Weighted clusters for the spin-1/2 Heisenberg model on the maple-leaf lattice, J = (−0.5, 1, 1)

Spins 1/2 sit on the infinite maple-leaf lattice (3⁴.6). Its 2D cell has six sites (A1 to A6), and A4(0,−1) is A4 shifted by (0,−1) cells. Each cell's 15 bonds form three symmetry classes:
class 1, J₁ = −0.5: A1–A2, A1–A5, A2–A5, A3–A4, A3–A6, A4–A6 (making triangles)
class 2, J₂ = 1: A1–A4(0,−1), A2–A6, A3–A5(−1,0) (making dimers)
class 3, J₃ = 1: A1–A3(1,0), A1–A6(0,−1), A2–A3, A2–A4(0,−1), A4–A5(−1,0), A5–A6 (making hexagons)
H = Σ J Sᵢ·Sⱼ counts each bond once, with ħ = 1. Bound the ground-state energy per site, e.

Bounds are rounded outwards (lower ones down, upper ones up). Unless stated otherwise, gaps and percentages come from the printed numbers.

Let c₁, c₂, c₃ be the means of ⟨S·S⟩ over each class. Then e = −0.5 c₁ + 0.5 c₂ + c₃. Adding angular momenta shows −c₁ ≥ −1/4 on a bond and c₂ + 2c₃ ≥ −5/4 on a three-arm star (A1, A3(1,0), A4(0,−1), A6(0,−1)). Multiplying by 0.5 and 0.5 and summing gives e ≥ −0.7500.

Any state bounds e from above. These repeat a unit along the given cell vectors, perhaps with commuting or disjoint gates on top, so that interval arithmetic can evaluate them on the infinite lattice.
optimized unit | repeated by | e ≤
six unentangled spins | (1,0) (0,1) | −0.5 + 10⁻⁶
six spins with 15 commuting gates exp(−iθSᶻSᶻ), one a bond, in local axes | (1,0) (0,1) | −0.6189
two 12-site clusters | (2,0) (0,2) | −0.5973
one 12-site cluster joined by three 4-site gates | (1,2) (1,0) | −0.6330

For Anderson's cluster bound, spread one cell's total couplings, −3 for c₁, 3 for c₂ and 6 for c₃, over the matching terms in a cluster, to make an operator W. Averaged over its symmetry copies, ⟨W⟩ = 6e in the ground state, so e ≥ λ/6 for its lowest eigenvalue λ. The weights can be tuned, and other terms added with weights that cancel over equivalent places, since neither changes that average. These are five of 46 clusters tried with tuned weights, each the best trade-off of bound and simplicity in its size range, except III, picked as a weaker contrast:
I, A1 with three of its five neighbours and one further site: A1, A3(1,0), A5, A2, A2(1,0)
II, a class-3 bond with six of its seven neighbours: A1, A3(1,0), A5, A4(1,0), A6(1,0), A2(1,0), A6(0,−1), A4(0,−1)
III, a class-2 bond with its six neighbours and two further sites: A1, A4(0,−1), A2, A6(0,−1), A5, A3(0,−1), A3(1,0), A5(−1,−1), A6, A2(0,−1)
IV, A1 with its five neighbours and five further sites: A1, A3(1,0), A5, A2, A4(0,−1), A6(0,−1), A4(1,0), A6(1,0), A2(1,0), A6, A3
V, A1 with its five neighbours and seven further sites: A1, A3(1,0), A5, A2, A4(0,−1), A6(0,−1), A4(1,0), A6(1,0), A2(1,0), A3(0,−1), A6, A3, A5(−1,−1)

The table has certified lower bounds on e, with the number of free weights in brackets. The gap is from a row's best bound to the best trial state's energy, relative to that energy's magnitude, 0.6330.
cluster | sites | bonds by class | equal weights | tuned weights | added pair terms | added four-site terms | gap | seconds
I | 5 | 3+1+2 | −0.7389 | −0.7247 (3) | none free | none free | 14% | <0.1
II | 8 | 5+3+4 | −0.7620 | −0.7015 (9) | −0.6984 (14) | −0.6970 (32) | 10% | 0.3
III | 10 | 6+5+6 | −0.7598 | −0.7070 (6) | −0.7038 (10) | −0.7023 (40) | 11% | 0.7
IV | 11 | 8+4+7 | −0.7120 | −0.6787 (16) | −0.6760 (36) | not run | 6.8% | 2
V | 13 | 10+5+8 | −0.7173 | −0.6740 (20) | −0.6716 (55) | not run | 6.1% | 14
On V, tuned weights close 51% of the gap from −0.7173 and added pair terms 2.8%. The 8 sites of II beat the 10 of III by 0.0053.

Number the sites of II from 1 to 8. Each row's terms share its weight evenly.
for | terms | equal weight | mean in a ground state of that W | tuned weight
c₁ | 1–3 | −0.6 | 0.145 | −0.155
c₁ | 2–4 | −0.6 | 0.201 | −2.237
c₁ | 2–5 | −0.6 | 0.234 | −2.302
c₁ | 4–5 | −0.6 | 0.172 | 0.906
c₁ | 7–8 | −0.6 | 0.242 | 0.788
c₂ | 1–8 | 1 | −0.364 | 1.413
c₂ | 2–3 | 1 | −0.287 | 1.521
c₂ | 5–6 | 1 | −0.498 | 0.066
c₃ | 1–2 | 1.5 | −0.306 | 3.048
c₃ | 1–7 | 1.5 | −0.506 | 1.403
c₃ | 2–6 | 1.5 | −0.449 | 1.461
c₃ | 3–4 | 1.5 | −0.623 | 0.088
Equal weights let c₃ be −0.623 on 3–4 but −0.306 on the equivalent 1–2. Tuning gives these two terms the weights 0.088 and 3.0, and both means become −0.391 in a mixture of the tuned W's lowest states. For total Sᶻ = 0, 1, 2, 3, 4, W's lowest levels are −4.2090, −4.2090, −3.6729, −2.5944, 1.5000. With these rounded weights, interval Cholesky factorization proves W ≥ −4.2090, so e ≥ −0.7015.

That optimum still tells apart operators that the lattice makes equivalent. Added terms equalize the sets (a), (b) and (c) in turn, each the best of up to four tried, using four of the five further free weights.
set | added terms | mean just before its turn | weight
(a) | S·S on 2–8 | 0.223 | −0.9
(a) | S·S on 3–6 | 0.248 | 0.9
(b) | S·S on 1–6 | 0.224 | 0.8
(b) | S·S on 2–7 | 0.210 | −0.8
(c) | S·S on 3–5 | −0.324 | 0
(c) | S·S on 3–8 | −0.285 | 0.1
(c) | S·S on 4–6 | −0.335 | −0.1
The twelve earlier weights are now 0.6, −2.6, −2.6, 0.9, 0.7, 0.8, 2.3, −0.1, 3, 0.8, 2.1, 0.1. With this rounding, W ≥ −4.1921, so e ≥ −0.6987, a gain of 0.0028. With unrounded weights, the three steps bring 62.7%, 27.7% and 9.6% of the gain. The table's −0.6984 comes from a separate certificate, with all 14 free weights tuned to seven decimals.

The best lower bound is the table's entry for V with added pair terms, whose certificate isn't printed. So −0.6716 ≤ e ≤ −0.6330, which is 0.1330 to 0.1716 below the unentangled state's −0.5. Quantum Monte Carlo on 864 sites at temperature 1/40 gives an uncertified −0.6422 ± 0.0001, 76% of the way from the lower bound to the upper.
uncertified mean | optimum of cluster V | best trial state | difference × coefficient in e
c₁ | 0.2111 | 0.2030 | 0.0041
c₂ | −0.3768 | −0.3711 | 0.0029
c₃ | −0.3776 | −0.3460 | 0.0316
The last column adds up to 0.0386, which is cluster V's gap.

Retuning cluster V, without added terms, at other values of J₁ gives these bounds, beside its uncertified means:
J₁ | e ≥ | c₁ | c₂ | c₃
−1.1 | −0.8059 | 0.23 | −0.38 | −0.37
−0.9 | −0.7609 | 0.22 | −0.38 | −0.37
−0.7 | −0.7169 | 0.22 | −0.38 | −0.38
−0.3 | −0.6327 | 0.20 | −0.37 | −0.39
−0.1 | −0.5937 | 0.19 | −0.36 | −0.40
0.3 | −0.5309 | 0.11 | −0.24 | −0.44
Used as a trial state at another J₁, the original ground state has energy e + (c₁)(J₁ + 0.5), which can't be below that row's bound. Since e ≤ −0.6330, J₁ = 0.3 gives c₁ ≥ (−0.5309 + 0.6330)/0.8 ≥ 0.127.